Local energies for atoms coupled to cavities on a graph of seven sites and 13 bonds

The bonds ⟨ij⟩ are 1–2, 1–3, 1–4, 2–5, 2–6, 2–7, 3–4, 3–5, 3–6, 3–7, 4–5, 4–6, 4–7. N bosonic excitations hop by −Σ t(bᵢ†bⱼ + bⱼ†bᵢ). On sites 1, 5, 6 and 7 a two-level atom holds at most one, at energy δ, and elsewhere a cavity holds any number, at energy 0. Enclose the lowest eigenvalue E₀ for
  (a) N = 3; t = 1; δ = −2
  (b) N = 3; t = 1; δ = −4

Bounds are rounded outwards (lower ones down, upper ones up). Percentages come from the rounded numbers as printed.

(a) Use the symmetric wavefunction ψ of the N positions, labelled by the sites' occupations. A hop from a site with n bosons then carries a factor n. No off-diagonal element is positive, so by Perron–Frobenius some ground state is nonnegative and has every symmetry. Up to the site permutations (1 5 6 7), (1 5) and (3 4), the amplitudes (with their weights) are ψ₁ on 1200000 (12), ψ₂ on 1110000 (48), ψ₃ on 1100100 (36), ψ₄ on 1020000 (24), ψ₅ on 1011000 (24), ψ₆ on 1010100 (72), ψ₇ on 1000110 (24), ψ₈ on 0300000 (1), ψ₉ on 0210000 (6), ψ₁₀ on 0120000 (6), ψ₁₁ on 0111000 (6), ψ₁₂ on 0030000 (2), ψ₁₃ on 0021000 (6). The weight w counts the configurations that share an amplitude, times N!/Π nᵢ!. H is symmetric for the squared norm Σ wψ², and ⟨H⟩ = Σ wψ(Hψ)/Σ wψ². On the amplitudes, H acts as
  (Hψ)₁ = −2ψ₁ − 6ψ₃ − ψ₈ − 2ψ₉
  (Hψ)₂ = −3ψ₂ − 3ψ₃ − 3ψ₆ − ψ₉ − ψ₁₀ − ψ₁₁
  (Hψ)₃ = −2ψ₁ − 4ψ₂ − 4ψ₃ − 2ψ₇
  (Hψ)₄ = −2ψ₄ − 2ψ₅ − 6ψ₆ − ψ₁₀ − ψ₁₂ − ψ₁₃
  (Hψ)₅ = −2ψ₄ − 2ψ₅ − 6ψ₆ − ψ₁₁ − 2ψ₁₃
  (Hψ)₆ = −2ψ₂ − 2ψ₄ − 2ψ₅ − 5ψ₆ − 2ψ₇
  (Hψ)₇ = −3ψ₃ − 6ψ₆ − 6ψ₇
  (Hψ)₈ = −12ψ₁
  (Hψ)₉ = −4ψ₁ − 8ψ₂ − ψ₉
  (Hψ)₁₀ = −8ψ₂ − 4ψ₄ − 2ψ₁₁
  (Hψ)₁₁ = −8ψ₂ − 4ψ₅ − 2ψ₁₀
  (Hψ)₁₂ = −12ψ₄ − 3ψ₁₃
  (Hψ)₁₃ = −4ψ₄ − 8ψ₅ − ψ₁₂ − 2ψ₁₃
The row sums are −11, −12, −12, −13, −13, −13, −15, −12, −13, −14, −14, −15, −15, so E₀ ≥ −15 (Gershgorin).

For any positive ψ, the lowest level is a weighted average of the entry-by-entry ratios Hψ/ψ, as the overlap of ψ with that nonnegative ground state shows. So the least ratio is a lower bound (Barta), while ⟨H⟩ is an upper bound. ψ = (4, 4, 4, 5, 5, 5, 6, 4, 4, 5, 5, 6, 6) gives Hψ = (−44, −53, −52, −67, −67, −65, −78, −48, −52, −62, −62, −78, −78), with ratios −11, −13.25, −13, −13.4, −13.4, −13, −13, −12, −13, −12.4, −12.4, −13, −13. The least gives E₀ ≥ −67/5 = −13.4, and ⟨H⟩ = (−2112 − 10176 − 7488 − 8040 − 8040 − 23400 − 11232 − 192 − 1248 − 1860 − 1860 − 936 − 2808)/(192 + 768 + 576 + 600 + 600 + 1800 + 864 + 16 + 96 + 150 + 150 + 72 + 216) ≤ −13.0150.

ψ = (8, 11, 10, 15, 15, 14, 16, 8, 10, 14, 14, 18, 18) gives Hψ = (−104, −143, −132, −194, −194, −184, −210, −96, −130, −176, −176, −234, −234), with ratios of about −13, −13, −13.2, −12.93, −12.93, −13.14, −13.125, −12, −13, −12.57, −12.57, −13, −13. The least gives E₀ ≥ −66/5 = −13.2, and ⟨H⟩ = (−9984 − 75504 − 47520 − 69840 − 69840 − 185472 − 80640 − 768 − 7800 − 14784 − 14784 − 8424 − 25272)/(768 + 5808 + 3600 + 5400 + 5400 + 14112 + 6144 + 64 + 600 + 1176 + 1176 + 648 + 1944) ≤ −13.0365.

Hence −13.2 ≤ E₀ ≤ −13.0365, a gap of 2.3% of the trial energy's depth below the best unsymmetrized configuration (at −6). Numerically (uncertified) E₀ ≈ −13.0393, so the lower bound has 98% of the slack.

(b) Now
  (Hψ)₁ = −4ψ₁ − 6ψ₃ − ψ₈ − 2ψ₉
  (Hψ)₂ = −5ψ₂ − 3ψ₃ − 3ψ₆ − ψ₉ − ψ₁₀ − ψ₁₁
  (Hψ)₃ = −2ψ₁ − 4ψ₂ − 8ψ₃ − 2ψ₇
  (Hψ)₄ = −4ψ₄ − 2ψ₅ − 6ψ₆ − ψ₁₀ − ψ₁₂ − ψ₁₃
  (Hψ)₅ = −2ψ₄ − 4ψ₅ − 6ψ₆ − ψ₁₁ − 2ψ₁₃
  (Hψ)₆ = −2ψ₂ − 2ψ₄ − 2ψ₅ − 9ψ₆ − 2ψ₇
  (Hψ)₇ = −3ψ₃ − 6ψ₆ − 12ψ₇
  (Hψ)₈ = −12ψ₁
  (Hψ)₉ = −4ψ₁ − 8ψ₂ − ψ₉
  (Hψ)₁₀ = −8ψ₂ − 4ψ₄ − 2ψ₁₁
  (Hψ)₁₁ = −8ψ₂ − 4ψ₅ − 2ψ₁₀
  (Hψ)₁₂ = −12ψ₄ − 3ψ₁₃
  (Hψ)₁₃ = −4ψ₄ − 8ψ₅ − ψ₁₂ − 2ψ₁₃
The row sums are −13, −14, −16, −15, −15, −17, −21, −12, −13, −14, −14, −15, −15, so E₀ ≥ −21.

ψ = (2, 3, 3, 3, 3, 4, 6, 2, 2, 3, 3, 3, 3) gives Hψ = (−32, −44, −52, −51, −51, −66, −105, −24, −34, −42, −42, −45, −45), with ratios of about −16, −14.67, −17.33, −17, −17, −16.5, −17.5, −12, −17, −14, −14, −15, −15. The least gives E₀ ≥ −35/2 = −17.5, and ⟨H⟩ = (−768 − 6336 − 5616 − 3672 − 3672 − 19008 − 15120 − 48 − 408 − 756 − 756 − 270 − 810)/(48 + 432 + 324 + 216 + 216 + 1152 + 864 + 4 + 24 + 54 + 54 + 18 + 54) = −2862/173 ≤ −16.5433.

ψ = (7, 7, 10, 8, 8, 11, 20, 5, 6, 6, 6, 7, 7) gives Hψ = (−105, −116, −162, −134, −134, −185, −336, −84, −90, −100, −100, −117, −117), with ratios of about −15, −16.57, −16.2, −16.75, −16.75, −16.82, −16.8, −16.8, −15, −16.67, −16.67, −16.71, −16.71. The least gives E₀ ≥ −185/11 ≥ −16.8182, and ⟨H⟩ = (−8820 − 38976 − 58320 − 25728 − 25728 − 146520 − 161280 − 420 − 3240 − 3600 − 3600 − 1638 − 4914)/(588 + 2352 + 3600 + 1536 + 1536 + 8712 + 9600 + 25 + 216 + 216 + 216 + 98 + 294) ≤ −16.6540.

Hence −16.8182 ≤ E₀ ≤ −16.6540, a gap of 3.5% of the trial energy's depth below the best unsymmetrized configuration (at −12). Numerically E₀ ≈ −16.6738, so the lower bound has 88% of the slack.